Random isotopes in a harmonic three-dimensional Lieb lattice: the zero-point energy

Atoms of mass 1 on the infinite three-dimensional Lieb lattice (A sites at the corners of cubes and B sites on their edges) have one displacement x each. An A site (1/4 of all) has 6 neighbours, and a B site has 2 neighbours. A bond costs ½K(x_i − x_j)², with K = 1. Independently, with probability 1/2, each A atom has its mass multiplied by 4.
Bound the quantum ground-state energy per atom, e, with ħ = 1.

Bounds and ranges, including those in percent, are rounded outwards (lower ends down, upper ends up). Gaps and other percentages come from the printed bounds.

Let ξ = 1 or 1/4 be the factor on an A atom's inverse mass, so that ξ_k = ⟨ξᵏ⟩ = 5/8, 17/32, 65/128, 257/512. With D the force-constant matrix in mass-weighted coordinates, e = ½ tr √D per atom. This is 0.799862 to 0.799918 if every ξ = 1, and 0.656482 to 0.656524 if every ξ = 1/4. It is jointly concave in the ξ's and, as a trace norm, jointly convex in their square roots. By Jensen's inequality, the uniform crystal with ξ = 5/8 gives e ≤ 0.7390, and that with ξ = 9/16 = ⟨√ξ⟩² gives e ≥ 0.7271. With Φ the force constants, D has the spectrum of D′ = √Φ M⁻¹ √Φ, which is linear in the ξ's. Raising one ξ lowers D′^(−1/2), and with it the slope of e in any other, so e is also concave in the probability. Two pure domains thus give e ≥ 1/2 × 0.799862 + 1/2 × 0.656482 ≥ 0.7281.

At most μ₀ = 1 mode per atom can have ω > 0. The moments μ_k = tr Dᵏ per atom are sums over closed walks on the atoms. Staying has the weight 6/m on A and 2/m on B, and stepping along a bond −K/m. Using one A atom j times brings a factor ξ_j:
μ₁ = 3/2 + (3/2)ξ₁ = 39/16
μ₂ = 3 + 3ξ₁ + 9ξ₂ = 309/32
μ₃ = 6 + 9ξ₁ + 27ξ₂ + 54ξ₃ = 3417/64
μ₄ = 12 + 24ξ₁ + 90ξ₂ + 3ξ₁² + 216ξ₃ + 324ξ₄ = 44583/128

Now 2e sums ω over the modes, and μ_k sums ω²ᵏ. By Hölder's inequality, e ≤ ½√(μ₀μ₁) ≤ 0.7807 and e ≥ ½√(μ₁³/μ₂) ≥ 0.6123. Polynomials that are nonnegative for ω ≥ 0 and have no odd power beyond ω, summed over the modes, do better:
(ω − 1.5)²(ω − 2.5)²(ω² + 8ω + 19.75) = ω⁶ − 20.75ω⁴ + 238.1875ω² − 480ω + 277.734375 ≥ 0, so 960e ≤ 277.734375μ₀ + 238.1875μ₁ − 20.75μ₂ + μ₃, or e ≤ 0.7410.
ω(ω − 1.5)²(ω − 2.5)²(316ω³ + 2528ω² + 7201ω + 7680) = 316ω⁸ − 5597ω⁶ + 36387.25ω⁴ − 129135.9375ω² + 108000ω ≥ 0, so 216000e ≥ 129135.9375μ₁ − 36387.25μ₂ + 5597μ₃ − 316μ₄, or e ≥ 0.7044.

Such polynomials with n double roots need the moments up to μ_2n, and the best roots are Gauss nodes. The moments are exact, from an expansion in the fluctuations of ξ with the listed number of terms.
n | μ_2n/μ_(2n−1) | terms | e ≥ | e ≤ | gap/upper bound | seconds from n − 1 to n
2 | 6.52 | 35 | 0.7086 | 0.7380 | 4.0% | 0.001
3 | 7.12 | 167 | 0.7191 | 0.7303 | 1.5% | 0.002
4 | 7.21 | 404 | 0.7236 | 0.7292 | 0.77% | 0.002
5 | 7.24 | 1496 | 0.72665 | 0.72867 | 0.28% | 0.004
6 | 7.26 | 3432 | 0.72707 | 0.72847 | 0.19% | 0.009
8 | 7.30 | 27212 | 0.72787 | 0.72833 | 0.063% | 0.08
10 | 7.33 | 208828 | 0.728085 | 0.728278 | 0.027% | 0.5
12 | 7.36 | 1583144 | 0.728157 | 0.728261 | 0.014% | 7
13 | 7.38 | 5301440 | 0.728175 | 0.728257 | 0.011% | 19
In all, 0.728175 ≤ e ≤ 0.728257.

The random mixture lies at most 0.012% above two pure domains. At other probabilities, with n = 12 or the domains for the lower bound:
probability | μ₁ | μ₂ | e ≥ | e ≤ | excess over domains
0.1 | 2.8875 | 13.93125 | 0.785524 (domains) | 0.785595 | at most 0.0091%
0.25 | 2.71875 | 12.328125 | 0.764017 (domains) | 0.764099 | at most 0.011%
0.75 | 2.15625 | 6.984375 | 0.692327 (domains) | 0.692407 | at most 0.012%
0.9 | 1.9875 | 5.38125 | 0.670820 (domains) | 0.670885 | at most 0.0097%